Conserved strings in an Ising model with transverse fields on some sites on a graph of five sites and five bonds

Each site has a spin ½ with Pauli matrices X, Y, Z, and a string is a product of these. Find the lowest eigenvalue E₀, and the next, of
  (a) H = 2Z₁Z₂ + Z₂Z₃ + Z₂Z₄ + Z₃Z₄ + 2Z₄Z₅ − 2X₄
  (b) H = −2Z₁Z₂ − 2Z₂Z₃ − Z₂Z₄ − Z₃Z₄ − 2Z₄Z₅ − X₁
  (c) H = −3Z₁Z₂ − 2Z₂Z₃ − 3Z₂Z₄ − 2Z₃Z₄ − 3Z₄Z₅ − 2X₃

Lower bounds are rounded down. Percentages come from the rounded numbers as printed.

(a) A sum Σ aP of mutually anticommuting strings squares to Σ a², so it is at least −√(Σ a²). Splitting the terms into such groups,
  −2X₄ + 2Z₄Z₅ ≥ −√(4 + 4) = −2√2
  2Z₁Z₂ + Z₂Z₃ + Z₂Z₄ + Z₃Z₄ ≥ −5 (term by term)
and E₀ ≥ −5 − 2√2 ≥ −7.8285.

The independent strings q₁ = Z₁Z₂, q₂ = Z₂Z₃ and q₃ = Z₂Z₅ commute with each other and with every term, so each can be set to ±1. Since Z₃Z₄ = q₂·Z₂Z₄, Z₄Z₅ = q₃·Z₂Z₄, Z₁Z₂ = q₁, Z₂Z₃ = q₂,
  H = 2q₁ + q₂ + (1 + q₂ + 2q₃)Z₂Z₄ − 2X₄.
Here Z₂Z₄ and X₄ anticommute. In a sector their sum is traceless, and gives a square root with either sign.

Each row is a sector. Its lowest level is the constant, if any, minus the length of each vector of coefficients.
q₁ q₂ q₃ | constant | coefficients of Z₂Z₄, X₄ | lowest level
+ + + | 3 | (4, −2) | 3 − 2√5 ≈ −1.472
+ + − | 3 | (0, −2) | 1
+ − + | 1 | (2, −2) | 1 − 2√2 ≈ −1.828
+ − − | 1 | (−2, −2) | 1 − 2√2 ≈ −1.828
− + + | −1 | (4, −2) | −1 − 2√5 ≈ −5.472
− + − | −1 | (0, −2) | −3
− − + | −3 | (2, −2) | −3 − 2√2 ≈ −5.828
− − − | −3 | (−2, −2) | −3 − 2√2 ≈ −5.828

Each choice of the q's and of the roots' signs holds two states. So E₀ = −3 − 2√2 ≈ −5.8284, with four states. The next level is −1 − 2√5, and the gap is 2 + 2√2 − 2√5 ≈ 0.3563. The first bound was 34% too low.

(b) Grouping the terms,
  −X₁ − 2Z₁Z₂ ≥ −√(1 + 4) = −√5
  −2Z₂Z₃ − Z₂Z₄ − Z₃Z₄ − 2Z₄Z₅ ≥ −6 (term by term)
and E₀ ≥ −6 − √5 ≥ −8.2361.

The independent strings q₁ = Z₂Z₃, q₂ = Z₂Z₄ and q₃ = Z₄Z₅ commute with each other and with every term, so each can be set to ±1. Since Z₂Z₃ = q₁, Z₂Z₄ = q₂, Z₃Z₄ = q₁q₂, Z₄Z₅ = q₃,
  H = −2q₁ − q₂ − q₁q₂ − 2q₃ − 2Z₁Z₂ − X₁.
Here Z₁Z₂ and X₁ anticommute. In a sector their sum is traceless, and gives a square root with either sign.

q₁ q₂ q₃ | constant | coefficients of Z₁Z₂, X₁ | lowest level
+ + + | −6 | (−2, −1) | −6 − √5 ≈ −8.236
+ + − | −2 | (−2, −1) | −2 − √5 ≈ −4.236
+ − + | −2 | (−2, −1) | −2 − √5 ≈ −4.236
+ − − | 2 | (−2, −1) | 2 − √5 ≈ −0.236
− + + | 0 | (−2, −1) | −√5 ≈ −2.236
− + − | 4 | (−2, −1) | 4 − √5 ≈ 1.764
− − + | 0 | (−2, −1) | −√5 ≈ −2.236
− − − | 4 | (−2, −1) | 4 − √5 ≈ 1.764

Each choice of the q's and of the roots' signs holds two states. So E₀ = −6 − √5 ≈ −8.2361, with two states. The next level is −2 − √5, and the gap is 4. The first bound was already exact.

(c) Grouping the terms,
  −2X₃ − 2Z₂Z₃ ≥ −√(4 + 4) = −2√2
  −3Z₁Z₂ − 3Z₂Z₄ − 2Z₃Z₄ − 3Z₄Z₅ ≥ −11 (term by term)
and E₀ ≥ −11 − 2√2 ≥ −13.8285.

The independent strings q₁ = Z₁Z₂, q₂ = Z₂Z₄ and q₃ = Z₄Z₅ commute with each other and with every term, so each can be set to ±1. Since Z₃Z₄ = q₂·Z₂Z₃, Z₁Z₂ = q₁, Z₂Z₄ = q₂, Z₄Z₅ = q₃,
  H = −3q₁ − 3q₂ − 3q₃ + (−2 − 2q₂)Z₂Z₃ − 2X₃.
Here Z₂Z₃ and X₃ anticommute. In a sector their sum is traceless, and gives a square root with either sign.

q₁ q₂ q₃ | constant | coefficients of Z₂Z₃, X₃ | lowest level
+ + + | −9 | (−4, −2) | −9 − 2√5 ≈ −13.472
+ + − | −3 | (−4, −2) | −3 − 2√5 ≈ −7.472
+ − + | −3 | (0, −2) | −5
+ − − | 3 | (0, −2) | 1
− + + | −3 | (−4, −2) | −3 − 2√5 ≈ −7.472
− + − | 3 | (−4, −2) | 3 − 2√5 ≈ −1.472
− − + | 3 | (0, −2) | 1
− − − | 9 | (0, −2) | 7

Each choice of the q's and of the roots' signs holds two states. So E₀ = −9 − 2√5 ≈ −13.4721, with two states. The next level is −3 − 2√5, and the gap is 6. The first bound was 2.6% too low.